Exactly solvable pieces for the mixed-spin (3/2, 1) Heisenberg model on the dice lattice

Spins 3/2 (A sites) and 1 (B sites) sit on the infinite dice lattice (the dual of the tiling 3.6.3.6). Its 2D cell has three sites (A, B1, B2), and B1(1,0) is B1 shifted by (1,0) cells. Each cell's six bonds are equivalent, with J = 1: A–B1, A–B1(1,0), A–B1(0,1), A–B2, A–B2(−1,0), A–B2(0,−1).
H = Σ J Sᵢ·Sⱼ counts each bond once, with ħ = 1. Bound the ground-state energy per site, e.

Decimal bounds are rounded outwards (lower ones down, upper ones up). Gaps and percentages come from the printed numbers.

Let c be the mean of ⟨S·S⟩ over the bonds. There are 2 bonds per site, so e = 2c. An operator inequality on a small piece, averaged over its symmetry copies, constrains c in any state. Minimizing e under such constraints gives a lower bound. A piece's sites are numbered as listed, and a sum of spins shares its letter with its quantum number.

Single bonds allow −5/2 ≤ c ≤ 3/2 for spins 1 and 3/2, so e ≥ −5, with the optimum c = −5/2.

Stars.
(a) On the six-arm star {A, B1, B2, B1(1,0), B1(0,1), B2(−1,0), B2(0,−1)}, K = S₂+…+S₇ and T = S₁+K give S₁·K = (1/2)T(T+1) − (1/2)K(K+1) − 15/8, with minimum −21/2 at (K, T) = (6, 9/2) (next −9 at (5, 7/2), then −15/2 at (4, 5/2)). Its six bonds give 6c ≥ −21/2, which the last optimum's −15 violates.
By (a), e = (1/3)(6c) ≥ −7/2, now at c = −7/4.

Complete multipartite pieces.
(b) On the square {B2, B1(1,0), A, A(1,0)} (opposite corners first), K = S₁+S₂, L = S₃+S₄ and T = K+L give K·L = (1/2)T(T+1) − (1/2)L(L+1) − (1/2)K(K+1), with minimum −8 at (K, L, T) = (2, 3, 1) (next −6 at (2, 2, 0) and (2, 3, 2)). Its four bonds give 4c ≥ −8, which the last optimum's −7 satisfies.
They gain nothing, as c = −7/4 still satisfies the one inequality kept for these pieces.

Trial states give upper bounds.
Put B1 and B2 down and A up in every cell. Then 6 of 6 bonds are antiparallel, so c = −3/2 and e ≤ −3.
On each antiparallel bond, with i up and j down, now apply exp(−2iθ SˣᵢSʸⱼ), and write s = sin θ, u = cos θ. These gates commute, and a partner of spin S shortens a site's mean spin by u^(2S). Summing 2S over a site's partners gives m = 12 (A) and 9 (B1, B2). With g = uᵐ⁻¹, a gated bond's ⟨S·S⟩ is multiplied by gᵢgⱼ + s(gᵢ + gⱼ):
  c = −(3/2)u¹⁹ − (3/2)su⁸ − (3/2)su¹¹
At s = 0.1, c ≈ −1.6494 and e ≤ −3.2988.

Each row keeps the pieces above it, except in the last column. Gaps run from the exact fractions above to the −3.2988 of the gated state, relative to its magnitude.
pieces added | inequalities kept for these pieces (the strongest for each left side) | e ≥ | gap | e ≥ from these and single bonds
single bonds | 2 | −5.0000 | 52% | −5.0000
stars | 1 | −3.5000 | 6.1% | −3.5000
complete multipartite pieces | 1 | −3.5000 | 6.1% | −4.0000
The last column also rests on:
  for complete multipartite pieces, e = (1/2)(4c) ≥ −4

So −3.5000 ≤ e ≤ −3.2988.